Example 1. Bounds on the energy as Si2–H8 changes: disilane, in the valence orbitals of 6-31G

Disilane (H₆Si₂, SMILES [SiH3][SiH3], with its heavy atoms numbered from the left). Its nuclei are fixed at these points, in Å:
Si1 0.015 1.153 0
Si2 −0.015 −1.153 0
H3 0.699 1.705 −1.173
H4 −1.332 1.731 0
H5 0.699 1.705 1.173
H6 −0.699 −1.705 −1.173
H7 −0.699 −1.705 1.173
H8 1.332 −1.731 0
We keep 14 electrons in 14 localized RHF/6-31G valence orbitals, freeze 20 core electrons and leave out everything beyond the span of the intrinsic atomic orbitals (built on a minimal ANO-RCC basis). They are 7 filled and 7 empty valence. We vary Si2–H8, and find the orbitals anew at each point.

At each point H is the Hamiltonian in those orbitals, defined by its integrals rounded to doubles, and E₀ is its lowest singlet energy, in this finite basis and not the continuum. Energies are in millihartree, measured from −581.21181 hartree. Hartree–Fock means the solution that our iterations reach, which need not be the lowest. Bounds are proved, rounding errors included, and other numbers are only computed. The bounds are rounded outwards, and the windows between them come from the printed numbers. A solve can stop short of its optimum, usually by under 0.1 millihartree, so two solves of the same program can differ slightly.

A lower bound L comes from a semidefinite program that writes H − L as a sum of squares, plus terms that vanish at this electron number and spin. The P, Q and G conditions supply the squares O†O in which O is a sum of terms a_p a_q (P), of terms a†_p a†_q (Q), or of terms a†_p a_q and a constant (G). The T2′ condition supplies (C + u)†(C + u) + (C + v)(C + v)†, whose three-body parts cancel. Here C is a sum of cubic terms a†_p a_q a_r, and u and v are sums of single annihilators. The T1 condition supplies C†C + CC† with C a sum of terms a_p a_q a_r. For a singlet, T1 and T2′ each split by the spin of C, into a doublet and a quartet part. The quartet part of T2′ has no u or v, so it is plain T2. The dual program minimizes the energy over one- and two-electron density matrices that give the vanishing terms a zero mean and no allowed square a negative one. No real state need have these relaxed density matrices. A square's mean is a quadratic form in its coefficients, so each condition says that this form's matrix has no negative eigenvalue. To write it, we normal-order the terms with respect to Hartree–Fock, and count distinct products of spin-orbital operators as orthonormal.

In the tables of lower bounds, each row adds its own conditions to P, Q and G. T2′ there means its doublet part. Some rows restrict the index triples pqr of C, but not u and v. Occupied means filled in Hartree–Fock. Before the bound comes the lowest eigenvalue of the added matrix at the relaxed density matrices of P, Q and G, in thousandths. A negative eigenvalue is a violation, and any above −0.05 is shown as 0.

Upper bounds come from selected-CI trial states of up to about a million determinants. For each state we try two or more choices of orbitals and starting point, suggested by a rough solve with the whole T2′ doublet, and keep the most promising. The number in brackets after each upper bound is the state's second-order perturbation correction, which estimates how far the bound is from the truth, unless the search has missed a lower state. Where a second-order correction has too many terms to sum, we estimate it from a random sample of them. After the rough solve, each solve starts near the trial state's density matrices or from an earlier solution, so a relaxed value that hardly affects the lower bound can stay too close to the trial state's.

To gauge the correlation, we look at some of the strongest pair excitations, which move both electrons of a filled orbital i to an empty one a. Each couples to Hartree–Fock by K = (ia|ia) and lies Δ above it, so mixing in that one alone changes the energy by Δ/2 − √(Δ²/4 + K²). We also test some standard approximations, for the same H, against the bounds, and round them towards the bounds. The Hartree–Fock and coupled-cluster equations have several solutions, and we give the ones that our iterations reach. Our Hartree–Fock solution need not be the lowest, and the approximations' errors depend on it. A leading U means that the method starts from unrestricted Hartree–Fock. Such a method mixes spins, so it may describe a lower state of another spin. We seek an unrestricted Hartree–Fock solution from ten random starts, go on with the most promising, and give it wherever it converges to more than 0.1 below the restricted one. We discard a search that doesn't converge, even if it has already gone far lower.

At 1.47 Å.
Hartree–Fock gives 0.0.
Pair excitations: σ(Si1–H5) → σ*(Si1–H5) has K = 125 and Δ = 1245, which give −12.4; σ(Si1–Si2) → σ*(Si1–Si2) has K = 78 and Δ = 1002, which give −6.0.
Approximations: MP2 −70.1, CCSD −104.9, CCSD(T) −105.6.
The trial state has the natural occupations …, 1.97, 1.97, 0.03, 0.03, …, and gives E₀ ≤ −105.8 (0.00).
conditions | T2′ triples | lowest eigenvalue | E₀ ≥ | window
P, Q and G alone | 0 | – | −148.7 | 42.9
T2 quartet | – | −13.2 | −122.7 | 16.9
T2′ with q and r occupied | 686 | −24.8 | −121.3 | 15.5
T2′ with p occupied | 1372 | −36.5 | −115.0 | 9.2
T2′ with q or r occupied | 2058 | −31.7 | −108.6 | 2.8
T2′ in full | 2744 | −41.2 | −106.5 | 0.7
Too high: MP2 by at least 35.7, CCSD by at least 0.9 and CCSD(T) by at least 0.2.

At 1.75 Å, where the nuclei that differ from the full geometry above are at H8 1.594 −1.843 0.
Hartree–Fock gives 15.1.
Pair excitations: σ(Si2–H8) → σ*(Si2–H8) has K = 126 and Δ = 901, which give −17.3; σ(Si1–H5) → σ*(Si1–H5) has K = 125 and Δ = 1244, which give −12.4.
Approximations: MP2 −58.0, CCSD −95.4, CCSD(T) −96.2.
The trial state has the natural occupations …, 1.97, 1.95, 0.05, 0.03, …, and gives E₀ ≤ −96.4 (0.00).
conditions | T2′ triples | lowest eigenvalue | E₀ ≥ | window
P, Q and G alone | 0 | – | −140.1 | 43.7
T2 quartet | – | −13.7 | −113.8 | 17.4
T2′ with q and r occupied | 686 | −26.0 | −112.9 | 16.5
T2′ with p occupied | 1372 | −37.7 | −106.4 | 10.0
T2′ with q or r occupied | 2058 | −33.1 | −99.5 | 3.1
T2′ in full | 2744 | −42.5 | −97.2 | 0.8
Too high: MP2 by at least 38.4, CCSD by at least 1.0 and CCSD(T) by at least 0.2.

At 2.10 Å, where the nuclei that differ from the full geometry above are at H8 1.915 −1.981 0.
Hartree–Fock gives 57.2.
Pair excitations: σ(Si2–H8) → σ*(Si2–H8) has K = 126 and Δ = 622, which give −24.6; σ(Si1–H3) → σ*(Si1–H3) has K = 125 and Δ = 1243, which give −12.4.
Approximations: MP2 −20.2, CCSD −62.1, CCSD(T) −63.1.
The trial state has the natural occupations …, 1.97, 1.91, 0.09, 0.03, …, and gives E₀ ≤ −63.5 (0.00).
conditions | T2′ triples | lowest eigenvalue | E₀ ≥ | window
P, Q and G alone | 0 | – | −107.6 | 44.1
T2 quartet | – | −14.0 | −81.5 | 18.0
T2′ with q and r occupied | 686 | −26.5 | −81.7 | 18.2
T2′ with p occupied | 1372 | −38.2 | −75.4 | 11.9
T2′ with q or r occupied | 2058 | −33.9 | −66.9 | 3.4
T2′ in full | 2744 | −43.4 | −64.3 | 0.8
Too high: MP2 by at least 43.3, CCSD by at least 1.4 and CCSD(T) by at least 0.4.

At 2.50 Å, where the nuclei that differ from the full geometry above are at H8 2.282 −2.139 0.
Hartree–Fock gives 107.4, and unrestricted 93.9 with ⟨S²⟩ = 0.53.
Pair excitations: σ(Si2–H8) → σ*(Si2–H8) has K = 127 and Δ = 434, which give −34.4; σ(Si1–H3) → σ*(Si1–H3) has K = 126 and Δ = 1242, which give −12.7.
Approximations: MP2 24.0, CCSD −24.9, CCSD(T) −26.3, UMP2 28.6, UCCSD −24.6, UCCSD(T) −26.0.
The trial state has the natural occupations …, 1.97, 1.82, 0.18, 0.03, …, and gives E₀ ≤ −26.8 (−0.01).
conditions | T2′ triples | lowest eigenvalue | E₀ ≥ | window
P, Q and G alone | 0 | – | −71.5 | 44.7
T2 quartet | – | −14.1 | −45.7 | 18.9
T2′ with q and r occupied | 686 | −26.5 | −47.5 | 20.7
T2′ with p occupied | 1372 | −38.9 | −41.2 | 14.4
T2′ with q or r occupied | 2058 | −34.8 | −30.8 | 4.0
T2′ in full | 2744 | −44.6 | −27.7 | 0.9
Too high: MP2 by at least 50.8, CCSD by at least 1.9, CCSD(T) by at least 0.5, UMP2 by at least 55.4, UCCSD by at least 2.2 and UCCSD(T) by at least 0.8.

At 3.05 Å, where the nuclei that differ from the full geometry above are at H8 2.788 −2.356 0.
Hartree–Fock gives 165.7, and unrestricted 112.9 with ⟨S²⟩ = 0.85.
Pair excitations: σ(Si2–H8) → σ*(Si2–H8) has K = 132 and Δ = 296, which give −50.3; σ(Si2–H6) → σ*(Si2–H6) has K = 126 and Δ = 1249, which give −12.6.
Approximations: MP2 71.1, CCSD 9.8, CCSD(T) 7.6, UMP2 51.3, UCCSD 10.4, UCCSD(T) 8.5.
The trial state has the natural occupations …, 1.97, 1.64, 0.37, 0.03, …, and gives E₀ ≤ 7.1 (−0.01).
conditions | T2′ triples | lowest eigenvalue | E₀ ≥ | window
P, Q and G alone | 0 | – | −38.3 | 45.4
T2 quartet | – | −14.2 | −12.9 | 20.0
T2′ with q and r occupied | 686 | −26.1 | −16.6 | 23.7
T2′ with p occupied | 1372 | −39.4 | −9.7 | 16.8
T2′ with q or r occupied | 2058 | −36.2 | 2.4 | 4.7
T2′ in full | 2744 | −45.8 | 6.1 | 1.0
Too high: MP2 by at least 64.0, CCSD by at least 2.7, CCSD(T) by at least 0.5, UMP2 by at least 44.2, UCCSD by at least 3.3 and UCCSD(T) by at least 1.4.

At 3.75 Å, where the nuclei that differ from the full geometry above are at H8 3.431 −2.632 0.
Hartree–Fock gives 219.1, and unrestricted 120.2 with ⟨S²⟩ = 0.97.
Pair excitations: σ(Si2–H8) → σ*(Si2–H8) has K = 142 and Δ = 212, which give −71.2; σ(Si2–H6) → σ*(Si2–H6) has K = 126 and Δ = 1244, which give −12.6.
Approximations: MP2 103.2, CCSD 28.7, CCSD(T) 24.7, UMP2 59.3, UCCSD 27.6, UCCSD(T) 26.6.
The trial state has the natural occupations …, 1.97, 1.38, 0.62, 0.03, …, and gives E₀ ≤ 24.8 (−0.01).
conditions | T2′ triples | lowest eigenvalue | E₀ ≥ | window
P, Q and G alone | 0 | – | −20.6 | 45.4
T2 quartet | – | −14.6 | 4.3 | 20.5
T2′ with q and r occupied | 686 | −25.8 | −0.7 | 25.5
T2′ with p occupied | 1372 | −39.4 | 6.7 | 18.1
T2′ with q or r occupied | 2058 | −37.8 | 19.8 | 5.0
T2′ in full | 2744 | −46.9 | 23.8 | 1.0
Too high: MP2 by at least 78.4, CCSD by at least 3.9, UMP2 by at least 34.5, UCCSD by at least 2.8 and UCCSD(T) by at least 1.8. Between the bounds or within 0.1 of them: CCSD(T).

The best bounds put the energy relative to 1.47 Å in these intervals.
point | at least | at most
1.75 Å | 8.6 | 10.1
2.10 Å | 41.5 | 43.0
2.50 Å | 78.1 | 79.7
3.05 Å | 111.9 | 113.6
3.75 Å | 129.6 | 131.3
They prove that 1.47 Å is the lowest of these points.

Example 2. Bounds on the energy as Si–H11 changes: the molecule C₂H₈Si (SMILES CC[SiH3]), in the valence orbitals of 6-31G

The definitions and methods carry over from above, with every symbol now referring to this example.

The molecule C₂H₈Si (SMILES CC[SiH3], with its heavy atoms numbered from the left). Its nuclei are fixed at these points, in Å:
C1 −0.018 −0.365 −1.698
C2 0.057 0.666 −0.577
Si −0.017 −0.114 1.156
H4 −0.947 −0.929 −1.641
H5 0.027 0.115 −2.675
H6 0.809 −1.069 −1.629
H7 0.979 1.24 −0.684
H8 −0.762 1.379 −0.696
H9 0.061 0.946 2.163
H10 −1.275 −0.849 1.308
H11 1.107 −1.038 1.324
We keep 20 electrons in 20 localized RHF/6-31G valence orbitals, freeze 14 core electrons and leave out everything beyond the span of the intrinsic atomic orbitals (built on a minimal ANO-RCC basis). They are 10 filled and 10 empty valence. We vary Si–H11, and find the orbitals anew at each point.

Energies are in millihartree, measured from −369.22165 hartree.

Our Hartree–Fock solution need not be the lowest, and the approximations' errors depend on it.

At 1.46 Å.
Hartree–Fock gives 0.0.
Pair excitations: σ(C1–H5) → σ*(C1–H5) has K = 158 and Δ = 1697, which give −14.6; σ(C1–H4) → σ*(C1–H4) has K = 158 and Δ = 1699, which give −14.6.
Approximations: MP2 −140.3, CCSD −189.3, CCSD(T) −190.5.
The trial state has the natural occupations …, 1.97, 1.97, 0.03, 0.03, …, and gives E₀ ≤ −190.7 (−0.22).
conditions | T2′ triples | lowest eigenvalue | E₀ ≥ | window
P, Q and G alone | 0 | – | −264.1 | 73.4
T1 | – | −15.2 | −218.7 | 28.0
T2 quartet | – | −13.4 | −223.2 | 32.5
T2′ with q and r occupied | 2000 | −28.8 | −217.3 | 26.6
T2′ with q or r occupied | 6000 | −37.1 | −195.7 | 5.0
T2′ in full | 8000 | −45.1 | −192.2 | 1.5
Too high: MP2 by at least 50.4, CCSD by at least 1.4 and CCSD(T) by at least 0.2.

At 1.75 Å, where the nuclei that differ from the full geometry above are at H11 1.326 −1.218 1.357.
Hartree–Fock gives 14.9.
Pair excitations: σ(Si–H11) → σ*(Si–H11) has K = 124 and Δ = 922, which give −16.4; σ(C1–H5) → σ*(C1–H5) has K = 158 and Δ = 1697, which give −14.6.
Approximations: MP2 −128.2, CCSD −179.8, CCSD(T) −181.0.
The trial state has the natural occupations …, 1.97, 1.96, 0.05, 0.03, …, and gives E₀ ≤ −181.3 (−0.23).
conditions | T2′ triples | lowest eigenvalue | E₀ ≥ | window
P, Q and G alone | 0 | – | −255.6 | 74.3
T1 | – | −16.4 | −209.9 | 28.6
T2 quartet | – | −14.0 | −214.4 | 33.1
T2′ with q and r occupied | 2000 | −29.9 | −208.9 | 27.6
T2′ with q or r occupied | 6000 | −38.6 | −186.6 | 5.3
T2′ in full | 8000 | −47.0 | −182.9 | 1.6
Too high: MP2 by at least 53.1, CCSD by at least 1.5 and CCSD(T) by at least 0.3.

At 2.10 Å, where the nuclei that differ from the full geometry above are at H11 1.594 −1.439 1.397.
Hartree–Fock gives 56.9.
Pair excitations: σ(Si–H11) → σ*(Si–H11) has K = 124 and Δ = 642, which give −23.1; σ(C1–H5) → σ*(C1–H5) has K = 158 and Δ = 1697, which give −14.6.
Approximations: MP2 −90.4, CCSD −146.1, CCSD(T) −147.6.
The trial state has the natural occupations …, 1.97, 1.92, 0.09, 0.03, …, and gives E₀ ≤ −147.8 (−0.27).
conditions | T2′ triples | lowest eigenvalue | E₀ ≥ | window
P, Q and G alone | 0 | – | −222.7 | 74.9
T1 | – | −16.6 | −177.3 | 29.5
T2 quartet | – | −13.9 | −181.9 | 34.1
T2′ with q and r occupied | 2000 | −30.3 | −177.3 | 29.5
T2′ with q or r occupied | 6000 | −39.3 | −153.7 | 5.9
T2′ in full | 8000 | −47.9 | −149.6 | 1.8
Too high: MP2 by at least 57.4, CCSD by at least 1.7 and CCSD(T) by at least 0.2.

At 2.50 Å, where the nuclei that differ from the full geometry above are at H11 1.901 −1.691 1.443.
Hartree–Fock gives 107.2, and unrestricted 96.9 with ⟨S²⟩ = 0.48.
Pair excitations: σ(Si–H11) → σ*(Si–H11) has K = 124 and Δ = 457, which give −31.5; σ(C1–H5) → σ*(C1–H5) has K = 158 and Δ = 1697, which give −14.6.
Approximations: MP2 −45.7, CCSD −107.8, CCSD(T) −109.7, UMP2 −39.9, UCCSD −107.6, UCCSD(T) −109.5.
The trial state has the natural occupations …, 1.97, 1.84, 0.16, 0.03, …, and gives E₀ ≤ −110.1 (−0.34).
conditions | T2′ triples | lowest eigenvalue | E₀ ≥ | window
P, Q and G alone | 0 | – | −185.6 | 75.5
T1 | – | −16.7 | −140.4 | 30.3
T2 quartet | – | −13.9 | −145.1 | 35.0
T2′ with q and r occupied | 2000 | −30.0 | −142.2 | 32.1
T2′ with q or r occupied | 6000 | −39.6 | −116.7 | 6.6
T2′ in full | 8000 | −48.8 | −112.0 | 1.9
Too high: MP2 by at least 64.4, CCSD by at least 2.3, CCSD(T) by at least 0.4, UMP2 by at least 70.2, UCCSD by at least 2.5 and UCCSD(T) by at least 0.6.

At 3.05 Å, where the nuclei that differ from the full geometry above are at H11 2.324 −2.038 1.507.
Hartree–Fock gives 166.0, and unrestricted 118.6 with ⟨S²⟩ = 0.83.
Pair excitations: σ(Si–H11) → σ*(Si–H11) has K = 127 and Δ = 331, which give −43.1; σ(C1–H5) → σ*(C1–H5) has K = 158 and Δ = 1697, which give −14.6.
Approximations: MP2 2.7, CCSD −70.8, CCSD(T) −73.7, UMP2 −13.8, UCCSD −70.4, UCCSD(T) −73.0.
The trial state has the natural occupations …, 1.97, 1.66, 0.34, 0.03, …, and gives E₀ ≤ −74.0 (−0.40).
conditions | T2′ triples | lowest eigenvalue | E₀ ≥ | window
P, Q and G alone | 0 | – | −150.3 | 76.3
T1 | – | −17.0 | −105.2 | 31.2
T2 quartet | – | −14.2 | −110.2 | 36.2
T2′ with q and r occupied | 2000 | −29.7 | −109.7 | 35.7
T2′ with q or r occupied | 6000 | −40.8 | −81.6 | 7.6
T2′ in full | 8000 | −51.0 | −76.1 | 2.1
Too high: MP2 by at least 76.7, CCSD by at least 3.2, CCSD(T) by at least 0.3, UMP2 by at least 60.2, UCCSD by at least 3.6 and UCCSD(T) by at least 1.0.

At 3.75 Å, where the nuclei that differ from the full geometry above are at H11 2.86 −2.48 1.587.
Hartree–Fock gives 220.7, and unrestricted 127.3 with ⟨S²⟩ = 0.96.
Pair excitations: σ(Si–H11) → σ*(Si–H11) has K = 136 and Δ = 260, which give −58.1; σ(C1–H5) → σ*(C1–H5) has K = 158 and Δ = 1697, which give −14.6.
Approximations: MP2 37.5, CCSD −49.6, CCSD(T) −54.7, UMP2 −4.3, UCCSD −51.1, UCCSD(T) −52.6.
The trial state has the natural occupations …, 1.97, 1.41, 0.59, 0.03, …, and gives E₀ ≤ −54.1 (−0.49).
conditions | T2′ triples | lowest eigenvalue | E₀ ≥ | window
P, Q and G alone | 0 | – | −130.4 | 76.3
T1 | – | −17.3 | −85.6 | 31.5
T2 quartet | – | −14.9 | −90.8 | 36.7
T2′ with q and r occupied | 2000 | −29.4 | −92.2 | 38.1
T2′ with q or r occupied | 6000 | −42.3 | −62.2 | 8.1
T2′ in full | 8000 | −52.2 | −56.4 | 2.3
Too high: MP2 by at least 91.6, CCSD by at least 4.5, UMP2 by at least 49.8, UCCSD by at least 3.0 and UCCSD(T) by at least 1.5. Between the bounds or within 0.1 of them: CCSD(T).

The best bounds put the energy relative to 1.46 Å in these intervals.
point | at least | at most
1.75 Å | 7.8 | 10.9
2.10 Å | 41.1 | 44.4
2.50 Å | 78.7 | 82.1
3.05 Å | 114.6 | 118.2
3.75 Å | 134.3 | 138.1
They prove that 1.46 Å is the lowest of these points.